Raising a lower bound with many small moment matrices: one N=O bond and one lone pair of peroxynitrous acid with its O1–O2–N–O4 dihedral at 90°

Peroxynitrous acid (HNO₃, SMILES OON=O, with its heavy atoms numbered from the left), turned about its O2–N bond so that the dihedral O1–O2–N–O4 is 90° (from 0°). Bond lengths in Å: N–O4 1.18. We keep 6 electrons in 5 localized RHF/6-31G orbitals, and freeze the other 26. Filled in the mean field: 1 = σ(N–O4), 2 = π(N–O4), 3 = p(O4). Empty: 4 = π*(N–O4), 5 = σ*(N–O4).

Let a_p and b_p remove an up and a down electron from orbital p, and E_pq = a_p†a_q + b_p†b_q. Then H = Σ h_pq E_pq + ½ Σ (pq|rs) (E_pq E_rs − δ_qr E_ps) is defined by these rounded integrals, with h_pq = h_qp and (pq|rs) = (qp|rs) = (rs|pq). Any others are set to zero. That can drop small repulsion integrals, apart from their mean field, which we add to h. With that and the rounding, this H is only a model of the active space. Energies are in millihartree.
h11 = −4743, h22 = −3503, h33 = −3735, h44 = −2989, h55 = −3087, h12 = 13, h13 = −52, h14 = 13, h15 = 390, h23 = 14, h24 = 409, h25 = −5, h34 = −16, h35 = 23, h45 = −21
(11|11) = 917, (11|22) = 629, (11|33) = 651, (11|44) = 616, (11|55) = 810, (22|22) = 570, (22|33) = 570, (22|44) = 553, (22|55) = 601, (33|33) = 782, (33|44) = 510, (33|55) = 625, (44|44) = 598, (44|55) = 613, (55|55) = 775
(12|12) = 64, (13|13) = 53, (14|14) = 29, (15|15) = 203, (23|23) = 24, (24|24) = 180, (25|25) = 30, (34|34) = 16, (35|35) = 33, (45|45) = 41
(11|12) = −2, (11|13) = 11, (11|14) = −3, (11|15) = −25, (11|23) = −3, (11|24) = −22, (11|25) = 4, (11|34) = 2, (11|35) = −3, (11|45) = 2, (22|12) = −2, (22|13) = 8, (22|15) = −44, (22|23) = −2, (22|24) = −56, (22|25) = 2, (22|34) = 2, (22|35) = −4, (22|45) = 3, (33|12) = −5, (33|13) = 11, (33|14) = −2, (33|15) = −158, (33|24) = −162, (33|34) = 7, (33|35) = −10, (33|45) = 6, (44|13) = 7, (44|15) = 24, (44|23) = −3, (44|24) = 27, (55|13) = 11, (55|14) = −3, (55|15) = −19, (55|23) = −3, (55|24) = −17, (55|25) = 2, (55|34) = 2, (55|35) = −2, (55|45) = 2
(12|14) = 3, (12|15) = 5, (12|24) = 6, (12|25) = −5, (12|34) = −2, (12|45) = 46, (13|35) = −35, (14|24) = 2, (14|25) = 28, (14|45) = 8, (15|24) = 147, (15|34) = −4, (15|35) = 6, (15|45) = −5, (23|34) = −18, (24|34) = −5, (24|35) = 5, (24|45) = −4

E₀ is the lowest energy of this finite-basis H for 6 electrons with total spin 0. ⟨H⟩ is linear in the moments γ_pq = ⟨E_pq⟩ and Γ(pq|rs) = ⟨E_pq E_rs⟩ − δ_qr γ_ps, the spin-free one- and two-electron reduced density matrices (RDMs). As H is real, we can take the state to be real, with γ_pq = γ_qp and Γ(pq|rs) = Γ(rs|pq) = Γ(qp|sr). Minimizing ⟨H⟩ over all values of the moments that meet a chosen set of necessary conditions is a semidefinite program, and gives a lower bound (the variational 2-RDM method, or bootstrap).

Our operators are the excitations E_pq, the triplet excitations M_pq = √6 b_p†a_q, the singlet pairs S_pq = b_q a_p + b_p a_q, the triplet pairs T_pq = √6 a_q a_p, the hole pairs S† and T†, and c_p = √2 a_p and c†. The square roots only clear fractions. Averaging a state over all directions of its spin leaves γ and Γ unchanged, so we always do so, for trial states too. Then γ and Γ determine the averages of our operators' products. Normal ordering gives
⟨E_pq†E_rs⟩ = δ_pr γ_qs + Γ(qp|rs)
⟨M_pq†M_rs⟩ = 3δ_pr γ_qs − Γ(qp|rs) − 2Γ(qs|rp)
⟨S_pq†S_rs⟩ = Γ(pr|qs) + Γ(ps|qr)
⟨T_pq†T_rs⟩ = Γ(pr|qs) − Γ(ps|qr)
For holes, add 2δ_pq w_rs + 2δ_rs w_pq − δ_ps w_rq − δ_rq w_ps to each Γ(pq|rs), where w = δ − γ.

The N-representability conditions that we impose are:
- Sum rules, two for the number of electrons and one for the total spin: Σ γ_pp = 6, Σ_r Γ(pq|rr) = 5γ_pq and Σ_r Γ(pr|rq) = −γ_pq.
- Box bounds: 0 ≤ γ_pp ≤ 2, 0 ≤ Γ(pp|qq) ≤ 4, and any other γ is within ±1 and Γ within ±2.
- ⟨A†A⟩ ≥ 0 for each single operator A above.
- The square O†O has ⟨O†O⟩ ≥ 0 for every real combination O of the operators in a chosen basis, so that their moment matrix ⟨A†B⟩ is positive semidefinite. It has a block for each type of operator, and the constant 1 counts as type E. Complete blocks give the P (S, T), Q (S†, T†) and G (E, M) conditions.

This H is small enough to diagonalize, so we do that first. To make a trial state, we take the main kets of the exact lowest state, and optimize and round their amplitudes. This trial state, which we don't normalize, gives an upper bound. In its kets, pq creates the singlet pair a_p†b_q† + a_q†b_p†, and pp creates a_p†b_p†.
ψ = 200|11 22 33⟩ − 37|11 33 44⟩ − 12|22 33 55⟩ − 7|15 24 33⟩ + 6|11 24 33⟩ + 4|12 33 45⟩ + 4|33 44 55⟩ − 3|11 22 44⟩ − 3|11 22 55⟩ − 3|11 33 55⟩ + 2|15 33 44⟩ − 2|22 33 44⟩
Its energy is U ≈ −14647.713, and its correlation energy, counted from its first ket, is 73. The orbitals hold 1.98, 1.92, 2.00, 0.08 and 0.02 electrons. By the gap we mean U minus the lower bound, and by a gain or loss a rise or fall of the lower bound. We also solve with complete blocks beforehand, and use that bound and E₀ to judge our progress and decide when to stop.

We start with these operators in the basis:
Complete blocks: S, T
The bound is then −15413.

Small matrices are cheaper than large ones, so instead of enlarging that basis we now choose small sets of operators of one type, and require each set's own moment matrix to be positive semidefinite. Sets may overlap. A step can start a new set, extend one, or merge two, and its cost is the number of new entries below the diagonal. At each step we look for moves that would rule out the current minimizer, and shortlist them by cheap estimates that use ψ. We try each candidate by solving again, and keep the one that gains most for its cost. Those that we show or work through are picked afterwards: the best of each sort of move, and a random sample of the others. Choices are made before rounding, and ties or very near ties are broken arbitrarily. Gains, losses and computed bounds follow from the rounded gaps, so a very small gain or loss shows as zero. Moments, matrix entries, weights and other diagnostics are each rounded from unrounded values, so they can disagree in the last digits, or show as zero when small. Numbers are computed in floating point unless they are called proved. Proved bounds are rounded outwards, and the windows between them come from the printed numbers, as do percentages. By the minimizer we mean the optimal moments, taken near their analytic centre if they aren't unique.

Step 1, showing only what we keep:
step | gap | choice | cost | gain
1 | 765 | start {S11†, S15†} | 1 | 81

The dual solution is a certificate: it writes ⟨H⟩ as the bound plus nonnegative terms, such as weighted squares. A term's slack is its value in ψ, so the slacks add up to the gap and show where the bound, or ψ, falls short. In a tight certificate, an operator's square can therefore have a large weight only if the operator nearly annihilates ψ. A certificate's split into squares isn't unique, so squares that we quote in different places can come from different splits.

Step 2. The gap is 684. We try 22 candidates, and show 6.
Slack in each block or other part of the certificate, leaving out any that rounds to zero: box bounds 26, single operators 7, S 373, S† 4, T 274.
The off-diagonal moments that lower the minimizer's energy most, relative to ψ, are Γ(24|33) = 1.49 (0.09 in ψ; coefficient −324 in ⟨H⟩, counting every term with this moment), Γ(15|24) = −0.86 (−0.17 in ψ; coefficient 294 in ⟨H⟩), Γ(15|33) = 0.56 (−0.02 in ψ; coefficient −316 in ⟨H⟩) and Γ(15|42) = −0.51 (0.04 in ψ; coefficient 294 in ⟨H⟩).
candidate | a violated O | ⟨O†O⟩ | in ψ | cost | gain
add S22† to {S11†, S15†} | S11† + 0.9 S22† | −5.4 | 0.14 | 2 | 55
add S44† to {S11†, S15†} | S11† − 0.6 S44† | −1.5 | 1.4 | 2 | 38
start {E13, E31} | E13 + 0.9 E31 | −1.8 | 0.02 | 1 | 18
start {E14, E41} | E14 − 0.5 E41 | −0.57 | 0.50 | 1 | 22
start {M12, M21} | M12 − 0.9 M21 | −7.6 | 0.23 | 1 | 56
start {S11†, S44†} | S11† − 0.6 S44† | −1.5 | 1.4 | 1 | 32
We start {M12, M21}.

Step 3. The gap is 628. We try 22 candidates, and show 7.
Terms with most slack, taking at most one from each block: the square of T34 + 0.53 T23 + 0.39 T45 − 0.15 T14 + … with weight 70 has 125; the square of S55 + 0.75 S11 + 0.64 S33 − 0.43 S15 + … with weight 33 has 122.
candidate | a violated O | ⟨O†O⟩ | in ψ | cost | gain
add S33† to {S11†, S15†} | S11† + S33† | −5.7 | 0.03 | 2 | 45
start {E12, E14} | E12 − 0.9 E14 | −0.84 | 0.022 | 1 | 17
start {E13, E31} | E13 + 0.9 E31 | −2.2 | 0.02 | 1 | 33
start {M13, M31, M32} | M13 − 0.9 M31 − 0.6 M32 | −10 | 0.1 | 3 | 46
start {M31, M33} | M31 − M33 | −4.3 | <0.01 | 1 | 2
start {S11†, S33†} | S11† + S33† | −5.7 | 0.03 | 1 | 39
start {T12†, T13†, T14†} | T12† + 0.9 T13† + 0.9 T14† | −7.5 | 0.05 | 3 | 49
We start {S11†, S33†}.

Step 4. The gap is 589. We try 22 candidates, and show 7.
The minimizer has Γ(33|33) = 1.21 (2.00 in ψ) and Γ(13|53) = 0.28 (0.00 in ψ; coefficient −70 in ⟨H⟩). For A = S15† and B = S33†,
⟨A†A⟩ = 2 − γ11 − γ55 + Γ(11|55) + Γ(15|51) = 0
⟨A†B⟩ = 2Γ(13|53) = 0.56, ⟨B†B⟩ = 4 − 4γ33 + 2Γ(33|33) = 0
So O = A − B has ⟨O†O⟩ = −1.1, against 0.02 in ψ.
candidate | a violated O | ⟨O†O⟩ | in ψ | cost | gain
merge {S11†, S15†} and {S11†, S33†} | S15† − S33† | −1.1 | 0.02 | 1 | 6
add M14 to {M12, M21} | M12 − M14 | −4.0 | 0.05 | 2 | 30
start {E24, E33} | E24 − 0.5 E33 | −0.39 | 1.0 | 1 | 37
start {M13, M32} | M13 − 0.9 M32 | −4.2 | 0.05 | 1 | 5
start {S15†, S33†} | S15† − S33† | −1.1 | 0.02 | 1 | 6
start {S23†, S34†} | S23† − S34† | −1.1 | <0.01 | 1 | 16
start {T12†, T14†} | T12† + T14† | −3.3 | 0.05 | 1 | 40
We start {T12†, T14†}.

Step 5. The gap is 549. We try 24 candidates, and show 8.
The minimizer has Γ(15|24) = −1.17 (−0.17 in ψ; coefficient 294 in ⟨H⟩) and Γ(11|22) = 3.07 (3.82 in ψ). For A = T12† and B = T45†,
⟨A†A⟩ = 6 − 3γ11 − 3γ22 + Γ(11|22) − Γ(12|21) = 0.04
⟨A†B⟩ = Γ(14|25) − Γ(15|24) = 1.71, ⟨B†B⟩ = 6 − 3γ44 − 3γ55 + Γ(44|55) − Γ(45|54) = 3.13
So O = A − 0.4B has ⟨O†O⟩ = −0.83, against 0.76 in ψ.
candidate | a violated O | ⟨O†O⟩ | in ψ | cost | gain
merge {S11†, S15†} and {S11†, S33†} | S15† − S33† | −1.2 | 0.02 | 1 | 12
add M32 to {M12, M21} | M12 + 0.9 M32 | −4.7 | 0.03 | 2 | 17
add T45† to {T12†, T14†} | T12† − 0.4 T45† | −0.83 | 0.76 | 2 | 56
start {E15, E42} | E15 + 0.6 E42 | −1.0 | 0.51 | 1 | 106
start {M12, M34} | M12 + 0.9 M34 | −3.3 | 0.03 | 1 | 11
start {S13†, S33†} | S13† + S33† | −3.9 | <0.01 | 1 | 13
start {T12†, T45†} | T12† − 0.4 T45† | −0.83 | 0.76 | 1 | 50
start {T13†, T35†} | T13† + 0.7 T35† | −1.3 | <0.01 | 1 | 28
We start {E15, E42}.

Step 6. The gap is 443. We try 25 candidates, and show 6.
Slack by part: box bounds 9, single operators 6, E 33, M 2, S 277, S† 1, T 113, T† 2.
Terms with most slack: the square of S34 − 0.85 S23 − 0.08 S22 − 0.07 S33 + … with weight 61 has 88; the square of T35 + 0.35 T13 + 0.08 T45 − 0.06 T34 + … with weight 67 has 55.
The minimizer has Γ(33|33) = 0.67 (2.00 in ψ), Γ(13|53) = 0.25 (0.00 in ψ; coefficient −70 in ⟨H⟩), γ11 = 1.89, γ33 = 1.33, γ55 = 0.29, Γ(11|55) = 0.39 and Γ(15|51) = −0.17. For O = S15† − S33†,
⟨O†O⟩ = [2 − γ11 − γ55 + Γ(11|55) + Γ(15|51)] + [4 − 4γ33 + 2Γ(33|33)] − 4Γ(13|53) = 0.04 + 0.02 − 1.00 = −0.94, against 0.018 in ψ.
candidate | a violated O | ⟨O†O⟩ | in ψ | cost | gain
merge {S11†, S15†} and {S11†, S33†} | S15† − S33† | −0.94 | 0.018 | 1 | 9
add E33 to {E15, E42} | E15 + 0.7 E42 − 0.6 E33 | −1.2 | 2.1 | 2 | 89
add E51 to {E15, E42} | E15 + 0.5 E42 + 0.5 E51 | −0.47 | 0.73 | 2 | 49
add T25† to {T12†, T14†} | T12† − 0.8 T25† | −1.2 | 0.17 | 2 | 61
start {M23, M43} | M23 + 0.6 M43 | −2.0 | 2.1 | 1 | 22
start {T13†, T35†} | T13† + 0.6 T35† | −1.3 | <0.01 | 1 | 42
We add E33 to {E15, E42}.

Step 7. The gap is 354. We try 22 candidates, and show 8.
The minimizer has Γ(24|33) = 1.06 (0.09 in ψ; coefficient −324 in ⟨H⟩), γ22 = 1.72, γ33 = 1.44, γ44 = 0.67, Γ(24|24) = −0.72, Γ(24|42) = −0.39 and Γ(33|33) = 0.91. For O = E24 − 0.6 E33 + 0.6 E42,
⟨O†O⟩ = [γ44 + Γ(24|42)] + 0.36[γ33 + Γ(33|33)] + 0.36[γ22 + Γ(24|42)] − 1.92Γ(24|33) + 1.2Γ(24|24) = 0.28 + 0.85 + 0.48 − 2.04 − 0.86 = −1.29, against 1.6 in ψ.
candidate | a violated O | ⟨O†O⟩ | in ψ | cost | gain
add E24 to {E15, E33, E42} | E24 − 0.6 E33 + 0.6 E42 | −1.3 | 1.6 | 3 | 76
add T25† to {T12†, T14†} | T14† − 0.7 T25† | −1.0 | 0.25 | 2 | 35
start {E12, E45} | E12 + 0.9 E45 | −0.66 | 0.026 | 1 | 9
start {E15, E24} | E15 + 0.9 E24 | −0.87 | 0.17 | 1 | 25
start {M12, M32} | M12 + 0.9 M32 | −4.1 | 0.03 | 1 | 6
start {S15†, S35†} | S15† + 0.8 S35† | −0.88 | 0.016 | 1 | 10
start {T14†, T24†} | T14† + T24† | −4.2 | 0.04 | 1 | 7
start {T14†, T25†} | T14† − 0.7 T25† | −1.0 | 0.25 | 1 | 25
We add E24 to {E15, E33, E42}.

Step 8. The gap is 277.9. We try 24 candidates, and show 5.
Slack by part: box bounds 18, single operators 3, E 45, M 2, S 169, S† 2, T 37, T† 2.
Terms with most slack: the square of S15 − 0.76 S55 − 0.75 S33 − 0.59 S44 + … with weight 18 has 54; the square of E15 + 0.39 E24 + 0.28 E42 − 0.16 E33 with weight 329 has 43.
Off the diagonal, the energy is lowered most by Γ(15|33) = 0.29 (−0.02 in ψ; coefficient −316 in ⟨H⟩), Γ(24|33) = 0.37 (0.09 in ψ; coefficient −324 in ⟨H⟩), γ24 = −0.06 (0.04 in ψ; coefficient 818 in ⟨H⟩) and γ15 = −0.11 (−0.01 in ψ; coefficient 780 in ⟨H⟩).
The minimizer has Γ(12|33) = 2 (0.00 in ψ; coefficient −10 in ⟨H⟩), γ33 = 1.79, Γ(11|33) = 3.50, Γ(13|31) = −1.77, Γ(13|32) = −1.15, Γ(22|33) = 3.51 and Γ(23|32) = −1.70. For O = M13 + M23,
⟨O†O⟩ = [3γ33 − 2Γ(11|33) − Γ(13|31)] + [3γ33 − 2Γ(22|33) − Γ(23|32)] − 2[2Γ(12|33) + Γ(13|32)] = 0.14 + 0.05 − 5.70 = −5.51, against 0.28 in ψ.
candidate | a violated O | ⟨O†O⟩ | in ψ | cost | gain
add the constant to {E15, E24, E33, E42} | E15 − 0.5 E33 + 0.3 E42 + 0.9 | −0.53 | 0.10 | 4 | 113.5
start {M11, M12} | M11 − M12 | −5.8 | 0.06 | 1 | 2.4
start {M13, M23} | M13 + M23 | −5.5 | 0.28 | 1 | 6.8
start {M32, M34} | M34 + 0.9 M32 | −2.3 | <0.01 | 1 | 32.5
start {S23†, S34†} | S23† − 0.9 S34† | −1.3 | <0.01 | 1 | 37.9
We start {S23†, S34†}.

Step 9. The gap is 240.0. We try 22 candidates, and show 5.
The minimizer has Γ(23|23) = −1.67 (0.01 in ψ; coefficient 24 in ⟨H⟩), γ22 = 1.88, γ33 = 1.85 and Γ(23|32) = −1.68. For O = E23 + E32,
⟨O†O⟩ = [γ33 + Γ(23|32)] + [γ22 + Γ(23|32)] + 2Γ(23|23) = 0.17 + 0.20 − 3.34 = −2.97, against 0.09 in ψ.
candidate | a violated O | ⟨O†O⟩ | in ψ | cost | gain
merge {S11†, S15†} and {S11†, S33†} | S15† − S33† | −1.4 | 0.02 | 1 | 13.4
add the constant to {E15, E24, E33, E42} | E15 − 0.6 E33 + 1 | −0.51 | 0.067 | 4 | 75.7
start {E23, E32} | E23 + E32 | −3.0 | 0.09 | 1 | 12.5
start {S22†, S33†} | S22† + S33† | −6.6 | 0.16 | 1 | 15.0
start {T13†, T35†} | T13† + T35† | −1.7 | <0.01 | 1 | 23.5
We start {T13†, T35†}.

Step 10. The gap is 216.5. We try 22 candidates, and show 5.
The minimizer has Γ(24|33) = 0.23 (0.09 in ψ; coefficient −324 in ⟨H⟩), Γ(33|33) = 1.62 (2.00 in ψ), γ24 = −0.007 (0.04 in ψ; coefficient 818 in ⟨H⟩), γ33 = 1.808, γ44 = 0.23 and Γ(24|42) = −0.10. For O = E24 − 0.7 E33 + 1.3,
⟨O†O⟩ = [γ44 + Γ(24|42)] + 0.49[γ33 + Γ(33|33)] + 1.69 − 1.4Γ(24|33) + 2.6γ24 − 1.82γ33 = 0.130 + 1.680 + 1.690 − 0.322 − 0.018 − 3.291 = −0.131, against 0.087 in ψ.
candidate | a violated O | ⟨O†O⟩ | in ψ | cost | gain
merge {S11†, S15†} and {S11†, S33†} | S15† − S33† | −1.4 | 0.02 | 1 | 12.1
add the constant to {E15, E24, E33, E42} | E24 − 0.5 E33 + 0.3 E42 + 0.8 | −0.24 | 0.063 | 4 | 53.0
start {M23, M32} | M23 − M32 | −9.5 | 0.27 | 1 | 15.3
start {S22†, S33†} | S22† + S33† | −6.3 | 0.16 | 1 | 15.0
start {T12†, T23†} | T12† + T23† | −3.3 | 0.01 | 1 | 10.0
We start {M23, M32}.

Step 11. The gap is 201.2. We try 25 candidates, and show 8.
Off the diagonal, the energy is lowered most by Γ(15|15) = −0.52 (−0.12 in ψ; coefficient 203 in ⟨H⟩), γ13 = 0.73 (0.00 in ψ; coefficient −104 in ⟨H⟩) and Γ(15|24) = −0.36 (−0.17 in ψ; coefficient 294 in ⟨H⟩).
candidate | a violated O | ⟨O†O⟩ | in ψ | cost | gain
merge {S11†, S15†} and {S11†, S33†} | S15† − S33† | −1.3 | 0.02 | 1 | 9.5
add the constant to {E15, E24, E33, E42} | E24 − 0.5 E33 + 0.3 E42 + 0.8 | −0.26 | 0.063 | 4 | 56.6
add T15† to {T13†, T35†} | T15† + 0.9 T35† | −3.6 | <0.01 | 2 | 13.6
start {E12, E13} | E12 − E13 | −2.7 | 0.03 | 1 | 4.4
start {M13, M35} | M13 + 0.9 M35 | −1.4 | 0.05 | 1 | 7.1
start {M23, M31} | M23 − 0.9 M31 | −4.3 | 0.23 | 1 | 0.9
start {T15†, T35†} | T15† + 0.9 T35† | −3.6 | <0.01 | 1 | 12.0
start {c1†, c3†} | c1† + 0.9 c3† | −1.1 | 0.02 | 1 | 9.8
We add the constant to {E15, E24, E33, E42}.

Step 12. The gap is 144.6. We try 22 candidates, and show 6.
Slack by part: box bounds 21, single operators 4, E 24, M 3, S 77, S† 1, T 14, T† 1.
Terms with most slack: the square of S55 − 0.33 S15 − 0.24 S24 + 0.24 S11 + … with weight 119 has 29; the square of E15 + 0.5 E24 + 0.33 E42 + 0.57 + … with weight 365 has 23.
Off the diagonal, the energy is lowered most by Γ(15|15) = −0.43 (−0.12 in ψ; coefficient 203 in ⟨H⟩), γ13 = 0.53 (0.00 in ψ; coefficient −104 in ⟨H⟩), Γ(15|24) = −0.35 (−0.17 in ψ; coefficient 294 in ⟨H⟩) and Γ(22|24) = 0.33 (0.06 in ψ; coefficient −112 in ⟨H⟩).
The minimizer has Γ(13|53) = 0.34 (0.00 in ψ; coefficient −70 in ⟨H⟩), γ11 = 1.97, γ33 = 1.85, γ55 = 0.10, Γ(11|55) = 0.16, Γ(15|51) = −0.03 and Γ(33|33) = 1.85. For O = S15† − 0.9 S33†,
⟨O†O⟩ = [2 − γ11 − γ55 + Γ(11|55) + Γ(15|51)] + 0.81[4 − 4γ33 + 2Γ(33|33)] − 3.6Γ(13|53) = 0.06 + 0.24 − 1.22 = −0.92, against 0.017 in ψ.
candidate | a violated O | ⟨O†O⟩ | in ψ | cost | gain
merge {S11†, S15†} and {S11†, S33†} | S15† − 0.9 S33† | −0.92 | 0.017 | 1 | 10.4
add M13 to {M23, M32} | M13 − M32 | −6.8 | 0.05 | 2 | 8.8
start {E13, E35} | E13 − 0.9 E35 | −0.55 | 0.017 | 1 | 12.2
start {M12, M32} | M12 + M32 | −5.8 | 0.03 | 1 | 7.1
start {M13, M23} | M13 + M23 | −6.4 | 0.28 | 1 | 6.2
start {S15†, S33†} | S15† − 0.9 S33† | −0.92 | 0.017 | 1 | 10.4
We start {E13, E35}.

Steps 13 to 31, showing only what we keep:
step | gap | choice | cost | gain
13 | 132.4 | start {E13, E22} | 1 | 9.3
14 | 123.1 | start {E12, E33} | 1 | 8.6
15 | 114.5 | add T25† to {T12†, T14†} | 2 | 18.1
16 | 96.4 | start {E12, E14} | 1 | 7.0
17 | 89.4 | start {E12, E13} | 1 | 6.8
18 | 82.6 | add E51 to {1, E15, E24, E33, E42} | 5 | 31.7
19 | 50.9 | start {S24†, S33†} | 1 | 6.4
20 | 44.5 | start {M14, M22} | 1 | 1.7
21 | 42.8 | start {S14†, S22†} | 1 | 1.7
22 | 41.1 | add S22† to {S11†, S33†} | 2 | 2.8
23 | 38.3 | add S44† to {S11†, S22†, S33†} | 3 | 4.4
24 | 33.9 | start {M23, M33} | 1 | 1.5
25 | 32.4 | start {S33†, S34†} | 1 | 1.3
26 | 31.1 | start {M13, M24} | 1 | 1.2
27 | 29.86 | add S55† to {S11†, S22†, S33†, S44†} | 4 | 2.51
28 | 27.35 | start {M12, M32} | 1 | 0.66
29 | 26.69 | start {T15†, T35†} | 1 | 1.45
30 | 25.24 | start {S12†, S45†} | 1 | 0.66
31 | 24.58 | start {S33†, S35†} | 1 | 0.77

We stop here to keep the program small. We end with 23 sets and 48 entries, for which the bound is −14671.52 and the gap is 23.81:
set | loss if removed
E13, E35 | 9.3
E13, E22 | 0.00
E12, E33 | 7.5
E12, E14 | 10.4
E12, E13 | 2.99
1, E15, E24, E33, E42, E51 | 279
M12, M21 | 0.00
M23, M32 | 0.00
M14, M22 | 1.50
M23, M33 | 1.96
M13, M24 | 1.24
M12, M32 | 1.73
S11†, S15† | 2.06
S23†, S34† | 0.00
S24†, S33† | 4.94
S14†, S22† | 3.49
S33†, S34† | 1.38
S11†, S22†, S33†, S44†, S55† | 100.9
S12†, S45† | 0.85
S33†, S35† | 0.77
T13†, T35† | 0.05
T12†, T14†, T25† | 13.5
T15†, T35† | 1.24
Merging all the sets of each type would take 184 entries and leave a gap of 10.24.

Completing every block, which gives all of P, Q and G, would leave a gap of 2.395. Adding the T1 and T2 conditions as well, ⟨O†O + OO†⟩ ≥ 0 for every cubic O, would leave 0.371.

The sum-of-squares certificate for the conditions that we chose, rounded to rational numbers and verified in exact arithmetic, proves E₀ ≥ −14671.53. These are some of its main squares:
weight | operator | slack
443 | E15 + 0.42 E24 − 0.27 E33 + 0.53 + … | 2.6
204 | S45 + 0.21 S14 + 0.12 S25 + 0.11 S12 + … | 1.2
150 | S55 + 0.12 S15 + 0.09 S11 + 0.06 S44 + … | 1.3
102 | T14† + 0.44 T25† + 0.22 T12† | 1.1
89 | E24 − 0.36 E33 + 0.21 E42 + 0.61 + … | 0.7
69 | S44 + 0.66 S24 + 0.17 S22 − 0.04 S23 + … | 0.6
Since E15 puts an electron into the nearly full σ(N–O4), it nearly annihilates ψ, and its square averages to only 0.023 there.
To see why S45 and S12 go together, note that S45|12 33 45⟩ = −2 S12|11 22 33⟩ and S45|15 24 33⟩ = S12|11 22 33⟩. In ψ, |12 33 45⟩, |15 24 33⟩ and |11 22 33⟩ have amplitudes 4, −7 and 200, so they cancel in S45 + 0.075 S12. Its square averages to 0.00068 in ψ, against 0.012 for S45 alone.
Note that S55|22 33 55⟩ = S11|11 22 33⟩. These kets have amplitudes −12 and 200 in ψ, so they cancel in S55 + 0.06 S11. Its square averages to 0.0020 in ψ, against 0.017 for S55 alone.

With the trial state, we have proved −14671.53 ≤ E₀ ≤ −14647.71, a window of 23.82, or 33% of ψ's correlation energy. Our earlier diagonalization gave E₀ ≈ −14648.07, so the lower bound is off by 23.46 and the upper by 0.36.